The 2pσ level of ClC²²⁺ at R = 1 bohr

An electron in ℝ³ has H = −½Δ − 17/r_A − 6/r_B in atomic units, with A and B fixed 1 apart. In ξ = r_A+r_B and η = r_B−r_A, 2pσ has axial angular momentum m = 0, no node in ξ and one node in η. We enclose the 2pσ eigenvalue E.

Bounds are rounded outwards (lower ones down, upper ones up). Gaps and percentages come from the printed numbers, unless stated otherwise.

At R = 0 the level is the 2p state of charge 23, at −529/8. 1sσ and 2pσ never cross, so at large R they end at −289/2 (n = 1 on A) and −289/8 (n = 2 on A), 2pσ with parabolic numbers n₁ = 0, n₂ = 1. The multipole series −289/8 − 6/R − 18/(17R²) − 36/(289R³) estimates −43.31, without proof.

With E = −2p², 2r_Ar_B(H−E) splits into
X = −∂(ξ²−1)∂ + p²(ξ²−1) − 23ξ on ξ > 1 and Y = −∂(1−η²)∂ + p²(1−η²) − 11η on |η| < 1.
Let α be X's lowest eigenvalue, and β Y's second. Both grow with p, and they cancel at the p of 2pσ. So any p and λ with α ≥ λ ≥ −β prove E ≥ −2p², and the reverse inequalities prove the reverse.

For a lower bound take p = 4.68 and λ = −15.3, and put ν = 23/2p = 575/234 and x = 9.36(ξ−1). Expand in Laguerre functions, f = e^(−x/2) Σ cₖLₖ(x). X is the diagonal 18.72(k+1/2) − ν(ν−1) − 23, plus D†D with D = x d/dx + x/2 − 341/234. D†D is a sum of squares that link neighbouring k. Dropping the squares that reach k ≥ 2 can only lower X + 15.3. It leaves a diagonal tail ≥ 35.5 and this form, exact in the proof and rounded here:
−1.921c₀² + 16.80c₁² + (1.457c₀ + c₁)².
Gaussian elimination, here and below on the exact form, gives the pivots 0.203 (c₀), 7.32 (c₁). Each negative one counts an eigenvalue under λ, and with no negative pivot, α ≥ −15.3.

On series Σ (2l+1)uₗPₗ(η) of Legendre polynomials, Y − 15.3 has the form Σ [(2l+1)(l²+l−26.3)uₗ² + 11(l+1)(uₗ−uₗ₊₁)² + 21.9024(l+1)(l+2)(uₗ−uₗ₊₂)²/(2l+3)]. Dropping the squares that reach l ≥ 9 leaves a tail ≥ 63.7 and this symmetric 9×9 band matrix:
l | diagonal | to l+1 | to l+2 | pivot
0 | −0.6984 | −11 | −14.60 | −0.698
1 | −13.62 | −22 | −26.28 | 160
2 | 5.649 | −33 | −37.55 | 40.0
3 | 51.85 | −44 | −48.67 | 47.5
4 | 139.6 | −55 | −59.73 | 65.7
5 | 281.1 | −66 | −70.76 | 82.3
6 | 488.6 | −77 | −81.77 | 139
7 | 681.3 | −88 | – | 299
8 | 946.7 | – | – | 748
With one negative pivot, β ≥ 15.3 and E ≥ −2(4.68)² ≥ −43.81.

For an upper bound keep every square, but set the coefficients with k ≥ 2 or l ≥ 9 to zero, which can only raise α and β. At p = 4.65, λ = −15.25 and ν = 230/93, X + 15.25 gives
−2.093c₀² + 16.51c₁² + (1.473c₀ + c₁)² + (0.4731c₁)²,
which is about −0.92 at (c₀, c₁) = (8, −1), so α < −15.25. Y − 15.25 gives Σ [(2l+1)(l²+l−26.25)uₗ² + 11(l+1)(uₗ−uₗ₊₁)² + 21.6225(l+1)(l+2)(uₗ−uₗ₊₂)²/(2l+3)]:
l | diagonal | to l+1 | to l+2 | pivot
0 | −0.835 | −11 | −14.42 | −0.835
1 | −13.80 | −22 | −25.95 | 131
2 | 5.232 | −33 | −37.07 | 39.1
3 | 51.25 | −44 | −48.05 | 46.1
4 | 138.8 | −55 | −58.97 | 62.0
5 | 280.2 | −66 | −69.86 | 66.9
6 | 487.4 | −77 | −80.72 | 40.9
7 | 772.7 | −88 | – | −778
8 | 1148 | – | – | 1411
With 2 negative pivots, β < 15.25 and E < −43.24.

Keeping N Laguerre and L Legendre terms, and tuning p, gives these bounds on E. The spreads are the distances between the two bounds on α, and on β, at the true p.
N | L | α spread | β spread | lower | upper | gap/(−E) | time
0 | 0 | – | – | −506 | none | – | 6 ms
2 | 3 | 0.001 | 17 | −243 | −34 | 481% | 8 ms
2 | 5 | 0.001 | 5 | −53.3 | −40.5 | 29% | 7 ms
2 | 7 | 0.001 | 0.6 | −45.0 | −43.2 | 4.1% | 7 ms
2 | 9 | 0.001 | 0.01 | −43.481 | −43.448 | 0.076% | 7 ms
3 | 11 | 1×10⁻⁶ | 7×10⁻⁵ | −43.45147 | −43.45128 | 0.00044% | 7 ms
3 | 13 | 1×10⁻⁶ | 2×10⁻⁷ | −43.4513017 | −43.4512985 | 7.4×10⁻⁶% | 8 ms
The first row, with no squares, solves 2p + 11.5/p − 132.25/p² = 32. With long cuts but one whole group of squares omitted, the bound is −235 without p²(1−η²) (441% too low), −157 without 11(1−η) (261% too low) and −47.7 without D†D (9.8% too low). The estimate −43.31 was 0.33% too high.

Uncertified, the eigenfunctions of X and Y for 2pσ have ⟨ξ⟩ = 1.126, ⟨ξ²⟩ = 1.284, ⟨η⟩ = 0.594 and ⟨η²⟩ = 0.447. So ⟨1/r_A⟩ = 2(1.126 + 0.594)/(1.284 − 0.447) = 4.11, ⟨1/r_B⟩ = 2(1.126 − 0.594)/(1.284 − 0.447) = 1.27. Their unrounded values give ⟨−½Δ⟩ = 34.0 and, by the virial theorem, dE/dR = 9.4.

Changing the number of ξ nodes from 0, cuts that reach a gap of 0.01% before rounding give:
level | ξ, η nodes | p | N | L | E
2pσ | 0, 1 | 4.7 | 3 | 10 | [−43.454, −43.451]
3pσ | 1, 1 | 3.3 | 4 | 9 | [−21.679, −21.678]
4pσ | 2, 1 | 2.6 | 5 | 8 | [−13.094, −13.092]
5pσ | 3, 1 | 2.1 | 6 | 8 | [−8.7647, −8.7644]
6pσ | 4, 1 | 1.8 | 8 | 7 | [−6.2757, −6.2750]
Written as −529/(2(n−δ)²), their midpoints have the quantum defects δ ≈ −0.467, −0.493, −0.495, −0.493 and −0.492.